Weighted cluster bounds for the Kondo lattice model on the dimerized zigzag ladder at n = 1

Spin-½ electrons move on an infinite one-dimensional lattice with sites A and B in each cell. Each site i also has a localized spin ½, labelled i′. Each cell's bonds, with the far end's cell offset in brackets, are of three types:
  α (strong): A–B, with t = 1
  β (weak): B–A(1), with t = 0.8
  γ (second neighbours): A–A(1), B–B(1), with t = −0.2
Each site has four bonds.

  H = −Σ_bonds t T_ij + Σ_sites J_K S_i·S_i′,

with T_ij = Σ_σ (c†_iσ c_jσ + h.c.), n_i = n_i↑ + n_i↓ and S_i the spin at i. Here J_K = 1.5. There is n = 1 electron per site, and e is the ground-state energy per site. How well do clusters of 2 to 5 sites, and stars, bound e from below?

Bounds are rounded outwards (lower ones down, upper ones up), and levels are rounded down unless marked “about”. Unless stated otherwise, gaps and percentages come from the printed numbers.

Single bonds. Sharing each site's terms equally among its bonds writes H as a sum of two-site operators h.
  α, 1 per cell: h = −T_12 + 0.375(S_1·S_1′ + S_2·S_2′). With N = 0 to 4 electrons the lowest levels are 0, −3/32 − 0.0625√313 ≥ −1.1995, −2.0321, −3/32 − 0.0625√313 ≥ −1.1995 and 0.
  β, 1 per cell: h = −0.8 T_12 + 0.375(S_1·S_1′ + S_2·S_2′). The levels are 0, −1.0022, −1.6422, −1.0022 and 0.
  γ, 2 per cell: h = 0.2 T_12 + 0.375(S_1·S_1′ + S_2·S_2′). The levels are 0, −3/32 − 0.0125√721 ≥ −0.4294, −0.6428, −3/32 − 0.0125√721 ≥ −0.4294 and 0.
The minima add, so e ≥ [−2.0321 − 1.6422 + 2 × (−0.6428)]/2 ≥ −2.4800.

Stars. Give each site its own terms and half of each of its bonds. Its neighbours then enter through a single orbital 2, with hopping ½√(Σt²).
  Σt² = 1² + 0.8² + 2 × 0.2², so h = −√0.43 T_12 + 1.5 S_1·S_1′, with lowest levels 0, −1.4265, −1.5874, −1.4265 and 0 for N = 0 to 4.
So e ≥ 2 × (−1.5874)/2 = −1.5874.

Upper bounds come from trial states. Uncorrelated sites, filled at random so as to minimize just the on-site terms, have energy −1.125. A Fermi sea among frozen local spins (hardly any net spin) gives e ≤ −1.2451. Matrix-product states of bond dimension 16 and 40 give e ≤ −1.5204 and −1.5220. A gap is the distance from a lower bound to −1.5220, relative to the energy −1.125 + 1.5220 = 0.3970 gained over the uncorrelated sites.

Anderson's clusters. Averaging a ground state over the lattice's symmetries keeps its energy and gives equivalent terms equal means. All sites are equivalent. So if a cluster operator h has the same total coefficient, for each type of term, as one cell of H − μ Σ n_i, then 2e − 2μ = ⟨h⟩, which is at least the lowest level λ of h over all sectors of particle number and Sᶻ. Each bound has its own best μ, and a cluster's means refer to a mixture of the lowest states of h with the right density. The table gives the lower bound on e when each total is shared equally, and when the shares are optimized. Sites are named by position, so B1 is site B of cell 1.
row | sites | shape | bonds | largest sector | equal weights | optimized | gap | seconds
(a) | A0 B0 A1 | triangle | 1α 1β 1γ | 56 | −1.7375 | −1.6479 | 32% | <0.1
(b) | A0 B0 A1 B1 | two triangles | 2α 1β 2γ | 346 | −1.6726 | −1.5622 | 10% | 0.2
(c) | A0 B0 A1 B1 A2 | three triangles | 2α 2β 3γ | 2252 | −1.6273 | −1.5392 | 4.3% | 6
Optimized, (b) with 4 sites beats every equal-weight row.

Number the sites as listed, from 1. Row (a) has bonds α 12, β 23, γ 13. Its optimized weights, at μ = −0.18, round to
  h = −T_12 − 0.8 T_23 + 0.4 T_13 + 0.7 S_1·S_1′ + 2.3 S_2·S_2′ + 0.14 n_1 + 0.01 n_2 + 0.21 n_3.
With 0, 1, 2, … electrons the lowest levels are about 0.00, −2.30, −2.918, −2.936, −2.917, −1.85, 0.72. The proved minimum gives e ≥ [−2.9358 − 0.18 × 2]/2 = −1.6479.

Row (b) has bonds α 12 34, β 23, γ 13 24. In its certificate, at μ = −0.22, h is the sum over rows of the coefficient times the average of the operators.
operators | equal share | mean at equal shares (uncertified) | optimized coefficient, rounded
S_i·S_i′, total 3:
  S_1·S_1′, S_4·S_4′ | 1/2 | −0.62 | 0.05
  S_2·S_2′, S_3·S_3′ | 1/2 | −0.31 | 2.95
n_i, total 0.44:
  n_1, n_4 | 1/2 | 0.95 | 0.07
  n_2, n_3 | 1/2 | 1.05 | 0.37
The terms that leave no choice add −(T_12 + T_34)/2 − 0.8 T_23 + 0.4(T_13 + T_24)/2.
The levels are about 0.00, −1.59, −2.56, −2.650, −2.684, −2.61, −2.48, −1.23, 0.88. The proved minimum gives e ≥ [−2.6844 − 0.22 × 2]/2 = −1.5622. Equal weights let ⟨S_2·S_2′⟩ exceed ⟨S_1·S_1′⟩ by 0.31, and the optimum brings both to about −0.45.

Reweighting (b) gains 0.1104, or 73% of its gap at equal weights. By the unrounded bounds of separate runs, reweighting only S_i·S_i′ gives 97% of that gain and only n_i gives 6%.

The gap 0.0402 of (b) splits among the terms of H by the difference of their uncertified means:
term | coefficient per site | mean in the bound | in the best trial state | part of the gap
T_ij on α bonds | −0.5 | 1.0645 | 0.9704 | 0.047
T_ij on β bonds | −0.4 | 0.8154 | 0.6655 | 0.060
T_ij on γ bonds | 0.2 | −0.1594 | −0.0936 | 0.013
S_i·S_i′ | 1.5 | −0.4479 | −0.5013 | −0.080

Result: −1.5392 ≤ e ≤ −1.5220, a gap of 4.3%. The lower bound comes from row (c), by a separate certificate that is not shown. The best mean-field energy found, −1.2451, is too high by 0.2769 to 0.2941.